How much charge puts NaLi¹³⁺'s 1sσ level at −78.125?

An electron in ℝ³ has H = −½Δ − λ(11/r_A + 3/r_B) in atomic units, with A and B fixed 0.12 apart. 1sσ is the lowest level with axial angular momentum 0. We enclose the coupling λ at which its energy is −78.125.

Bounds are rounded outwards (lower ones down, upper ones up), and the denominator ⟨P·WP⟩ is rounded down. Gaps come from the printed bounds.

Put ξ = (r_A+r_B)/0.12, η = (r_B−r_A)/0.12 and ψ = e^(−0.75ξ)P(ξ,η). Times 2r_Ar_B, the equation becomes LP = λWP, with W = 1.68ξ + 0.96η ≥ 0.72 and
LP = −(ξ²−1)(P_ξξ − 1.5P_ξ) − 2ξ(P_ξ − 0.75P) − (1−η²)(P_ηη − 0.5625P) + 2ηP_η.
L is symmetric for the weight e^(−1.5ξ), under which ξ and η are independent, with ⟨ξ⟩ = 5/3, ⟨ξ²⟩ = 29/9, ⟨η²⟩ = 1/3, ⟨η⁴⟩ = 1/5, ⟨η⁶⟩ = 1/7 and ⟨η⁸⟩ = 1/9.

λ is the lowest eigenvalue of this problem, and Temple's bound needs a floor ρ under the second. The values of 1/λ are the eigenvalues of the attraction relative to −½Δ + 78.125. For one charge Z they are (2/25)Z times 1 (once), 1/2, 1/3, …, from hydrogen's levels at m = 0. By Weyl's inequality, the sum's second is at most A's second plus B's first. So 1/λ₂ ≤ (22/25)(1/2) + (6/25)(1), and ρ = 25/17 will do. Adding the two top ones already gives λ ≥ 25/28.

L acts as
L(1) = 0.5625 + 1.5ξ − 0.5625η²,
L(η) = 2.5625η + 1.5ξη − 0.5625η³,
L(η²) = −2 + 6.5625η² + 1.5ξη² − 0.5625η⁴,
so P = 6 + 3η + η² has LP = 1.375 + 9ξ + 7.6875η + 4.5ξη + 3.1875η² + 1.5ξη² − 1.6875η³ − 0.5625η⁴ and WP = 10.08ξ + 5.76η + 5.04ξη + 2.88η² + 1.68ξη² + 0.96η³.
Then ⟨P·LP⟩/⟨P·WP⟩ ≈ 129.640/133.632, the mean, is between 0.9701 and 0.9702, so λ ≤ 0.9702. The residual f = LP − 0.97WP is
1.375 − 0.7776ξ + 2.1003η − 0.3888ξη + 0.3939η² − 0.1296ξη² − 2.6187η³ − 0.5625η⁴.
Averaged over η, f² is about 2.195 − 2.423ξ + 0.7256ξ², and its exact coefficients give ⟨f²⟩ ≤ 0.495. The variance is at most ⟨f²/W⟩/⟨P·WP⟩, and W ≥ 0.72 puts that under 0.495/(0.72×133.632) ≤ 0.00515. Temple's bound, mean − variance/(ρ − mean), is λ ≥ 0.9701 − 0.00515/(25/17 − 0.9702) ≥ 0.959.

Goerisch's device recovers what W ≥ 0.72 wastes: for any polynomial w, ⟨f²/W⟩ ≤ 2⟨fw⟩ − ⟨Ww²⟩ + ⟨(f−Ww)²⟩/0.72. From 0.688 at w = 0, the best w of degrees (0,1) in ξ and η gives 0.617 (λ ≥ 0.9608), (1,2) gives 0.342 (λ ≥ 0.9649), (1,4) gives 0.217 (λ ≥ 0.9668), (2,6) gives 0.171 (λ ≥ 0.9675) and (4,8) gives 0.156 (λ ≥ 0.9677).

At w = 0, dropping any term but the 6 from 6 + 3η + η² leaves [0.59, 1.03] without 3η and [0.886, 0.975] without η².

Lehmann's method maximizes Temple's bound over all P of given degrees in ξ and η, still with ρ = 25/17. The small w has the same degrees as P, and the large w, which the gap refers to, one more in ξ and two more in η. Each row raises whichever degree turns out to help more.
degrees | λ ≥ (small w) | λ ≥ (large w) | λ ≤ | gap/λ | time
(0,0) | 0.643 | 0.888 | 1.027 | 14% | 2 ms
(0,1) | 0.909 | 0.951 | 0.975 | 2.5% | 3 ms
(0,2) | 0.9614 | 0.9669 | 0.9701 | 0.33% | 4 ms
(1,2) | 0.9666 | 0.9684 | 0.9697 | 0.13% | 10 ms
(1,3) | 0.96877 | 0.96921 | 0.96951 | 0.031% | 20 ms
(2,3) | 0.969293 | 0.969401 | 0.969476 | 0.0077% | 30 ms
(3,3) | 0.969385 | 0.969438 | 0.969473 | 0.0036% | 60 ms
(3,4) | 0.969443 | 0.969459 | 0.969472 | 0.0013% | 0.1 s
(4,4) | 0.9694635 | 0.9694676 | 0.9694711 | 0.00036% | 0.1 s

By scaling, charges 11 and 3 at the distance 0.12λ have the energy (−78.125)/λ². By the virial theorem, distance times energy falls as they part, so NaLi¹³⁺ at 0.12 has 1sσ below (−78.125)/0.969472 ≤ −80.58.